The 4fφ level of ClC²²⁺ at R = 0.6 bohr

An electron in ℝ³ has H = −½Δ − 17/r_A − 6/r_B in atomic units, with A and B fixed 0.6 apart. In ξ = (r_A+r_B)/0.6 and η = (r_B−r_A)/0.6, 4fφ has axial angular momentum m = 3, no node in ξ and no node in η. We enclose the 4fφ eigenvalue E.

Bounds are rounded outwards (lower ones down, upper ones up). Gaps and percentages come from the printed numbers, unless stated otherwise.

At R = 0 the level is the 4f state of charge 23, at −529/32. At large R, 4fφ becomes A's n = 4 parabolic state with n₁ = 0, n₂ = 0, at −289/32.

With E = −(50/9)p², 2r_Ar_B(H−E) splits into
X = −∂(ξ²−1)∂ + 9/(ξ²−1) + p²(ξ²−1) − 13.8ξ on ξ > 1 and Y = −∂(1−η²)∂ + 9/(1−η²) + p²(1−η²) − 6.6η on |η| < 1.
Let α be X's lowest eigenvalue, and β Y's lowest. Both grow with p, and they cancel at the p of 4fφ. So any p and λ with α ≥ λ ≥ −β prove E ≥ −(50/9)p², and the reverse inequalities prove the reverse.

For a lower bound take p = 1.65 and λ = −13.7, and put ν = 13.8/2p = 46/11 and x = 3.3(ξ−1). Expand in Laguerre functions, f = x^(3/2) e^(−x/2) Σ cₖLₖ⁽³⁾(x), whose squared norms go as the binomials C(k+3,3). X is the diagonal 6.6(k+2) − ν(ν−1) − 13.8, plus D†D with D = x d/dx + x/2 − 35/11, minus 14.85/(x+6.6). D†D is a sum of squares that link neighbouring k. The last term is −9/4 plus more squares, since f²x/(x+6.6) is the minimum of (f−d)² + xd²/6.6 over a second series d with coefficients dₖ. Dropping the squares that reach k ≥ 2 can only lower X + 13.7. It leaves a diagonal tail ≥ 10.7 and this form, exact in the proof and rounded here:
−2.456c₀² + 16.58c₁² + (1.682c₀ + 4c₁)² + 2.25(c₀ − d₀)² + 9(c₁ − d₁)² + 1.364(d₀ − d₁)².
Gaussian elimination, here and below on the exact form, gives the pivots 3.61 (d₀), 1.22 (c₀), 9.26 (d₁), 2.52 (c₁). Each negative one counts an eigenvalue under λ, and with no negative pivot, α ≥ −13.7.

On series Σ (2l+1)uₗPₗ⁽³⁾(η) of associated Legendre functions, Y − 13.7 has the form Σ C(l+3,6)[(2l+1)(l²+l−20.3)uₗ² + 6.6(l+4)(uₗ−uₗ₊₁)² + 2.7225(l+4)(l+5)(uₗ−uₗ₊₂)²/(2l+3)]. Dropping the squares that reach l ≥ 7 leaves a tail ≥ 35.7 and this symmetric 4×4 band matrix:
l | diagonal | to l+1 | to l+2 | pivot
3 | 5.04 | −46.2 | −16.94 | 5.04
4 | 521.6 | −369.6 | −124.7 | 98.1
5 | 5037 | −1663 | – | 2173
6 | 25484 | – | – | 22827
With no negative pivot, β ≥ 13.7 and E ≥ −(50/9)(1.65)² ≥ −15.13.

For an upper bound keep every square, but set the coefficients with k ≥ 2 or l ≥ 7 to zero, which can only raise α and β. At p = 1.64, λ = −13.75 and ν = 345/82, X + 13.75 gives
−2.674c₀² + 15.54c₁² + (1.707c₀ + 4c₁)² + 4(0.7073c₁)² + 2.25(c₀ − d₀)² + 9(c₁ − d₁)² + 1.372(d₀ − d₁)² + 6.860d₁²,
which is about −2.3 at (d₀, c₀, d₁, c₁) = (10, 16, −1, −3), so α < −13.75. Y − 13.75 gives Σ C(l+3,6)[(2l+1)(l²+l−20.35)uₗ² + 6.6(l+4)(uₗ−uₗ₊₁)² + 2.6896(l+4)(l+5)(uₗ−uₗ₊₂)²/(2l+3)], which is about −1045 at (u₃, u₄, u₅, u₆) = (100, 10, 1, 0). So β < 13.75 and E < −14.94.

Keeping N Laguerre and L Legendre terms, and tuning p, gives these bounds on E. The spreads are the distances between the two bounds on α, and on β, at the true p.
N | L | α spread | β spread | lower | upper | gap/(−E) | time
0 | 0 | – | – | −26.5 | none | – | 5 ms
2 | 2 | 0.07 | 3 | −18.0 | −14.9 | 21% | 7 ms
2 | 4 | 0.07 | 0.008 | −15.033 | −14.973 | 0.40% | 8 ms
3 | 6 | 0.0001 | 3×10⁻⁶ | −14.989658 | −14.989565 | 0.00062% | 8 ms
4 | 6 | 2×10⁻⁶ | 3×10⁻⁶ | −14.9895997 | −14.9895953 | 2.9×10⁻⁵% | 8 ms
5 | 8 | 1×10⁻⁷ | 4×10⁻¹⁰ | −14.989596100 | −14.989596015 | 5.7×10⁻⁷% | 8 ms
The first row, with no squares, solves 8p + 6.9/p − 47.61/p² = 10.65. With long cuts but one whole group of squares omitted, the bound is −20.3 without 6.6(1−η) (35% too low), −17.2 without p²(1−η²) (15% too low), −16.2 without D†D (8.1% too low) and −15.71 without the differences of the dₖ (4.8% too low).

Uncertified, the eigenfunctions of X and Y for 4fφ have ⟨ξ⟩ = 2.675, ⟨ξ²⟩ = 7.751, ⟨η⟩ = 0.191 and ⟨η²⟩ = 0.141. So ⟨1/r_A⟩ = (10/3)(2.675 + 0.191)/(7.751 − 0.141) = 1.26, ⟨1/r_B⟩ = (10/3)(2.675 − 0.191)/(7.751 − 0.141) = 1.09. Their unrounded values give ⟨−½Δ⟩ = 12.9 and, by the virial theorem, dE/dR = 3.5.

Going through the united atom's n = 4 shell, cuts that reach a gap of 0.01% before rounding give:
level | ξ, η nodes | p | N | L | E
4sσ | 3, 0 | 1.5 | 6 | 6 | [−12.836, −12.834]
4pσ | 2, 1 | 1.6 | 5 | 7 | [−14.583, −14.582]
4pπ | 2, 0 | 1.6 | 4 | 6 | [−13.482, −13.480]
4dσ | 1, 2 | 1.9 | 4 | 8 | [−19.108, −19.107]
4dπ | 1, 1 | 1.7 | 4 | 7 | [−15.677, −15.676]
4dδ | 1, 0 | 1.6 | 4 | 5 | [−14.267, −14.265]
4fσ | 0, 3 | 1.9 | 4 | 8 | [−19.611, −19.609]
4fπ | 0, 2 | 1.8 | 4 | 7 | [−17.648, −17.647]
4fδ | 0, 1 | 1.7 | 3 | 6 | [−16.089, −16.087]
4fφ | 0, 0 | 1.6 | 3 | 5 | [−14.990, −14.989]
This proves 4fσ < 4dσ < 4fπ < 4fδ < 4dπ < 4fφ < 4pσ < 4dδ < 4pπ < 4sσ.